Ising model on the honeycomb bilayer, with J₁, J₁′, J₂, J₃ and h

The infinite honeycomb bilayer consists of the integer points (x, y, z) with z = 0 or 1 and x − y not divisible by 3, with metric R² = x² + xy + y² + z². Each site has a spin σ = ±1, and H = Σ J σᵢσⱼ − Σ h σᵢ, counting each pair once, with couplings labelled by symmetry class.

class | R² | example | pairs per site
1 | 1 | (1,0,0) to (0,1,0), Δz = 0 | 3/2
1′ | 1 | (1,0,0) to (1,0,1), Δz = ±1 | 1/2
2 | 2 | (0,1,0) to (1,0,1) | 3/2
3 | 3 | (2,0,0) to (0,1,0) | 3

Bound the ground-state energy per site, E₀, for (J₁, J₁′, J₂, J₃, h) = (4, −2, 1, 2, 16), (−10, 11, 4, 5, 27), (6, 1, −5, 3, 17) and (6, −1, −1, 1, 11).

With spatial averages M = ⟨σ⟩ and C = ⟨σᵢσⱼ⟩, the energy per site is E = (3/2)J₁C₁ + (1/2)J₁′C₁′ + (3/2)J₂C₂ + 3J₃C₃ − hM. An inequality that holds in every state of a small cluster can be averaged over all the cluster's symmetry images. That makes it a linear constraint on these moments in any configuration, periodic or not. Below, a, b, c, … are the values on a cluster's sites, in order, and brackets give the classes of their pairs. Each step adds a constraint that the last optimum violates, and minimizes E again. The steps were picked from a wider search, with the final certificate known.

For (4, −2, 1, 2, 16), E = −16M + 6C₁ − C₁′ + (3/2)C₂ + 6C₃. Term by term, E ≥ −61/2 at the moments (M, C₁, C₁′, C₂, C₃) = (1, −1, 1, −1, −1).
On the pair a (2,0,0), b (0,1,0) [in class 3], L₁ = ⟨(1−a)(1−b)⟩ = 1 − 2M + C₃ ≥ 0. It was −2 at the last optimum; now linear programming gives E ≥ −37/2 at (1, −1, 1, −1, 1).
On (1,0,0), (0,1,0) [in class 1], L₂ = ⟨(1−a)(1−b)⟩ = 1 − 2M + C₁ ≥ 0. It was −2; now E ≥ −29/2 at (0, −1, 1, −1, −1).
On the triangle a (1,0,0), b (2,0,0), c (0,1,0) [ab, ac in class 1; bc in 3], ⟨(a+b+c)²⟩ = 3 + 4C₁ + 2C₃ ≥ 1, as the sum is odd, so L₃ = 1 + 2C₁ + C₃ ≥ 0. It was −2; now E ≥ −71/6 at (1/3, −1/3, 1, −1, −1/3).
On (0,1,0), (1,0,1) [in class 2], L₄ = ⟨(1−a)(1−b)⟩ = 1 − 2M + C₂ ≥ 0. It was −2/3; now E ≥ −65/6 at (1/3, −1/3, 1, −1/3, −1/3).
On the centred triangle a (1,−1,0), b (1,0,0), c (2,0,0), d (0,1,0) [ab, bc, bd in 1; ac, ad, cd in 3], ⟨(a+b+c+d−1)²⟩ = 5 − 8M + 6C₁ + 6C₃ ≥ 1, so L₅ = 2 − 4M + 3C₁ + 3C₃ ≥ 0. It was −4/3; now E ≥ −9 at (1/2, 0, 1, 0, 0).
The certificate is E + 9 = (15/8)L₁ + (15/8)L₂ + (3/2)L₄ + (11/8)L₅ + (1 − C₁′), in which no term is negative. From above, a search of periodic cells suggests σ = −1 only at (0,1,0), (2,1,0), (0,1,1), (2,1,1), with periods (2,2,0), (−2,4,0) (16-site cell). Per cell 12 of 24, 0 of 8, 12 of 24 and 24 of 48 pairs are antiparallel, which matches the optimum, so E₀ = −9.
Relative to the ordering energy (a uniformly random configuration’s energy minus this one’s), 9, the gap went 239%, 106%, 61%, 31%, 20%, 0, and dropping one constraint reopens it to 28% (L₁), 28% (L₂), 17% (L₄) or 20% (L₅). For general couplings the multipliers are (6J₃ + 3h − 9J₁ − 9J₂)/8 on L₁, (3J₁ − 9J₂ − 18J₃ + 3h)/8 on L₂, 3J₂/2 on L₄, (3J₁ + 3J₂ + 6J₃ − h)/8 on L₅ and −J₁′/2 on (1 − C₁′). Varying h alone, the proof holds for 11 ≤ h ≤ 27. Below 11 the structure is beaten by σ = −1 only where x − y ≡ 1, 5 mod 9 (12-site cell), with moments (1/3, −1/3, 1, −1/3, 1/9). Above 27 it is beaten by σ = +1 everywhere, with moments (1, 1, 1, 1, 1).

For (−10, 11, 4, 5, 27), E = −27M − 15C₁ + (11/2)C₁′ + 6C₂ + 15C₃. With L₁ to L₅, E ≥ −83/2 at (0, 1, −1, −1, −1).
On the sites of L₃, (b+c−a)² ≥ 1 gives L₆ = 1 − 2C₁ + C₃ ≥ 0. It was −2; now E ≥ −53/2 at (1, 1, −1, 1, 1).
On (1,0,0), (1,0,1) [in class 1′], L₇ = ⟨(1−a)(1−b)⟩ = 1 − 2M + C₁′ ≥ 0. It was −2; now E ≥ −149/6 at (0, 1/9, −1, −1, −7/9).
On (1,−1,0), (2,0,0), (0,1,0) [all pairs in class 3], (a+b+c)² ≥ 1 gives L₈ = 1 + 3C₃ ≥ 0. It was −4/3; now E ≥ −137/6 at (1/3, 1/3, −1/3, −1/3, −1/3).
On the tetrahedron a (1,−1,0), b (2,0,0), c (0,1,0), d (1,0,1) [ad, bd, cd in 2; ab, ac, bc in 3], ⟨(a+b+c+d−1)²⟩ = 5 − 8M + 6C₂ + 6C₃ ≥ 1, so L₉ = 2 − 4M + 3C₂ + 3C₃ ≥ 0. It was −4/3; now E ≥ −21 at (1/2, 1/2, 0, 0, 0).
On the sites of L₅, ⟨(a−b+c+d−1)²⟩ = 5 − 4M − 6C₁ + 6C₃ ≥ 1, so L₁₀ = 2 − 2M − 3C₁ + 3C₃ ≥ 0. It was −1/2; now E ≥ −39/2 at (1/3, 5/9, −1/3, −1/3, 1/9).
The certificate is E + 39/2 = 3L₄ + 3L₆ + (11/2)L₇ + L₉ + 3L₁₀. Take σ = −1 only where x + y + 3z ≡ 0, 1 mod 6 (24-site cell). Per cell 8 of 36, 8 of 12, 24 of 36 and 32 of 72 pairs are antiparallel, which matches the optimum, so E₀ = −39/2.
Relative to the ordering energy, 39/2, the gap went 113%, 36%, 27%, 17%, 7.7%, 0, and dropping one constraint reopens it to 21% (L₄), 10% (L₆), 36% (L₇), 10% (L₉) or 7.7% (L₁₀). As M = 1/3 − (1/2)L₄ + (1/2)L₆ + (1/6)L₉ − (1/3)L₁₀, any configuration within ε of E₀ has 1/3 − (1/6)ε ≤ M ≤ 1/3 + (1/6)ε.

For (6, 1, −5, 3, 17), E = −17M + 9C₁ + (1/2)C₁′ − (15/2)C₂ + 9C₃. With L₁ to L₁₀, E ≥ −16 at (1/2, 0, 0, 1, 0).
On (2,0,0), (0,1,0), (1,0,1) [ac, bc in 2; ab in 3], (a+b−c)² ≥ 1 gives L₁₁ = 1 − 2C₂ + C₃ ≥ 0. It was −1; now E ≥ −49/4 at (1/2, 0, 0, 1/2, 0).
On the sites of L₉, ⟨(a+b+c−d−1)²⟩ = 5 − 4M − 6C₂ + 6C₃ ≥ 1, so L₁₂ = 2 − 2M − 3C₂ + 3C₃ ≥ 0. It was −1/2; now E ≥ −12 at (1/3, −1/3, −1/3, 5/9, 1/9).
The certificate is E + 12 = (9/2)L₂ + (3/2)L₅ + (1/2)L₇ + 3L₁₁ + (1/2)L₁₂. Take σ = −1 only at (0,−1,0), (2,0,0), (0,1,0), (1,3,0), (−1,0,1), (1,0,1), (0,2,1), (0,4,1), with periods (3,−3,0), (3,3,0) (24-site cell). Per cell 24 of 36, 8 of 12, 8 of 36 and 32 of 72 pairs are antiparallel, which matches the optimum, so E₀ = −12.
Relative to the ordering energy, 12, the gap went 33%, 2.1%, 0, and dropping one constraint reopens it to 50% (L₂), 6.3% (L₅), 2.8% (L₇), 7.1% (L₁₁) or 2.1% (L₁₂). For general couplings the multipliers are (h − J₁′ − J₂ − 4J₃)/2 on L₂, (3J₁ + J₁′ + J₂ + 4J₃ − h)/6 on L₅, J₁′/2 on L₇, (3J₁ + J₁′ − 2J₂ − 2J₃ − h)/2 on L₁₁ and (J₂ + 4J₃ + 2h − 6J₁ − 2J₁′)/6 on L₁₂. Varying J₃ alone, the proof holds for 9/4 ≤ J₃ ≤ 21/4. Above 21/4 the structure is beaten by σ = −1 only where x + y + z ≡ 0 mod 2 (8-site cell), with moments (0, −1/3, −1, 1/3, −1/3).

For (6, −1, −1, 1, 11), E = −11M + 9C₁ − (1/2)C₁′ − (3/2)C₂ + 3C₃. With L₁ to L₁₂, E ≥ −42/5 at (1/5, −3/5, 1, 3/5, 1/5).
On a (1,−1,0), b (1,0,0), c (2,0,0), d (0,1,0), e (1,0,1) [ab, bc, bd in 1; be in 1′; ae, ce, de in 2; ac, ad, cd in 3], ⟨(a+2b+c+d−e−1)²⟩ = 9 − 8M + 12C₁ − 4C₁′ − 6C₂ + 6C₃ ≥ 1, so L₁₃ = 4 − 4M + 6C₁ − 2C₁′ − 3C₂ + 3C₃ ≥ 0. It was −18/5; now E ≥ −37/5 at (1/5, −3/5, −3/5, 7/15, 1/5).
On the square a (1,0,0), b (0,1,0), c (1,0,1), d (0,1,1) [ab, cd in 1; ac, bd in 1′; ad, bc in 2], ⟨(a+b+c+d−1)²⟩ = 5 − 8M + 4C₁ + 4C₁′ + 4C₂ ≥ 1, so L₁₄ = 1 − 2M + C₁ + C₁′ + C₂ ≥ 0. It was −2/15; now E ≥ −29/4 at (1/4, −1/2, −1/2, 1/2, 1/6).
The certificate is E + 29/4 = (9/4)L₂ + (1/8)L₅ + (1/8)L₇ + (7/8)L₁₃ + (9/8)L₁₄. Take σ = −1 only where 2x − 5y − 6z ≡ 1, 2, 5, 13, 16, 17 mod 24 (32-site cell). Per cell 36 of 48, 12 of 16, 12 of 48 and 40 of 96 pairs are antiparallel, which matches the optimum, so E₀ = −29/4.
Relative to the ordering energy, 29/4, the gap went 16%, 2.1%, 0, and dropping one constraint reopens it to 22% (L₂), 1.6% (L₅), 0.18% (L₇), 16% (L₁₃) or 2.1% (L₁₄). The simpler choice of σ = −1 only where x − y + z ≡ 0, 1 mod 3 (4-site cell) has moments (0, −1, −1, 1, 1), so the certificate's nonzero term is L₅ = 2, and it lies (1/8)·2 = 1/4 above the lower bound.

The searches whose results were kept took 0.4 s.